Casimir bounds for Ni₅ as a centred tetrahedron

All 5 sites are Ni²⁺ (s = 1). H = Σ J Sᵢ·Sⱼ over 10 bonds (model values, cm⁻¹):
J = 12 on 1–5, 2–5, 3–5, 4–5
J = 10 on 1–2, 1–3, 1–4, 2–3, 2–4, 3–4
Bound E₀, the lowest of its 243 energies, by splitting H into solvable pieces.

Bounds are rounded outwards (lower ones down, upper ones up). Gaps come from the printed bounds.

If H is a sum of pieces, E₀ is at least the sum of their lowest eigenvalues. S(A) sums the spins on the sites A, so S(A)² = Σ s(s+1) + 2Σ Sᵢ·Sⱼ. Two such spins of sizes a and b, coupled to c (written a ⊗ b → c), have S(A)·S(B) = [c(c+1) − a(a+1) − b(b+1)]/2. Images are under the 24 symmetries generated by (3 4), (1 2) and (2 3).

Minimizing each bond, E₀ ≥ −6×10×1×(1 + 1) − 4×12×1×(1 + 1) = −216. That would need S₁·S(2,3,4,5) = −4×2 = −8, below its minimum −5.

A star is a site with some of its neighbours. A linear program shares the couplings among stars:
  5 S₁·S(2,3,4,5) ≥ −5×1×(4 + 1) = −25; likewise S₂·S(1,3,4,5), S₃·S(1,2,4,5) and S₄·S(1,2,3,5)
  7 S₅·S(1,2,3,4) ≥ −7×1×(4 + 1) = −35
Pairs in several pieces get their full J: 2×5 = 10 on 1–2; 7 + 5 = 12 on 1–5 (and pairs equivalent by symmetry). So E₀ ≥ −4×25 − 35 = −135. No weights do better: ⟨Sᵢ·Sⱼ⟩ = −1.25 on 1–2, 1–3, 1–4, 1–5, 2–3, 2–4, 2–5, 3–4, 3–5, 4–5 obeys all such inequalities at this energy. But it makes S(1…5)² = 10 + 2×(−10×1.25) = −15, below its minimum 0.

Adding cliques:
  5 S(1…5)² ≥ 0
  2 S₅·S(1,2,3,4) ≥ −2×1×(4 + 1) = −10
Pairs in several pieces get their full J: 10 + 2 = 12 on 1–5. Subtract the squares' s(s+1) terms, 25×2 = 50. So E₀ ≥ −10 − 50 = −60. Bicliques such as S(1,2)·S(3,4,5) gain nothing.

S(A)², S(B)² and S(A)·S(B) commute, so mixed pieces are solvable too, bonded or not:
  (5/3) S(1,2)·S(3,4,5) + (1/2) S(1,2)² + (7/6) S(3,4,5)² is least at 2 ⊗ 2 → 0: (5/3)×(−6) + (1/2)×6 + (7/6)×6 = 0 [6 images]
Pairs in several pieces get their full J: 7/3 + 4×5/3 + 1 = 10 on 1–2; 3×7/3 + 3×5/3 = 12 on 1–5 (and pairs equivalent by symmetry). Subtract the squares' s(s+1) terms, 27×2 = 54. So E₀ ≥ −54.

Any state's mean energy bounds E₀ from above. A collinear state with 2, 3, 4 down frustrates 1–5, 2–3, 2–4, 3–4 and gives −3×12 − 3×10 + 3×10 + 12 = −24. In a coupled state Sᵢ acts as gᵢS(A) (projection theorem), with g = 1 at first. Joining A to B adds the energy K times the product S(A)·S(B), where K = Σ J gᵢgⱼ over the bonds between them:
  Align S(1,4) to 2: g = 1/2, inner bonds 10×1 = 10.
  Align S(3,5) to 2: g = 1/2, inner bonds 12×1 = 12.
  S(1,4) with S₂, 2 ⊗ 1 → 2: product (6 − 6 − 2)/2 = −1, K = 2×10×(1/2) = 10, energy −10; g scales by (6 − 1)/6 = 5/6 and 1/6.
  S(1,2,4) with S(3,5), 2 ⊗ 2 → 0: product (0 − 6 − 6)/2 = −6, K = 2×10×(5/12)×(1/2) + 2×12×(5/12)×(1/2) + 10×(1/6)×(1/2) + 12×(1/6)×(1/2) = 11, energy −66.
So E₀ ≤ 10 + 12 − 10 − 66 = −54, with S = 0.

method | certified E₀ | relative gap to −54.000
10 bonds | ≥ −216.000 | 300%
+ 55 stars | ≥ −135.000 | 150%
+ 16 cliques | ≥ −60.000 | 11%
+ 25 bicliques | ≥ −60.000 | 11%
6 pieces as above | ≥ −54.000 | 0
SDP, ⟨O†O⟩ ≥ 0 for O linear in the spins (2 moments, <0.1 s) | ≥ −54.401 | 0.74%
SDP, O quadratic (9 moments, <0.1 s) | ≥ −54.0001 | <0.001%
collinear | ≤ −24.000 | 56%
coupled | ≤ −54.000 | 0

The bounds meet: E₀ = −54 cm⁻¹ exactly, and the coupled state minimizes every piece of the last split at once.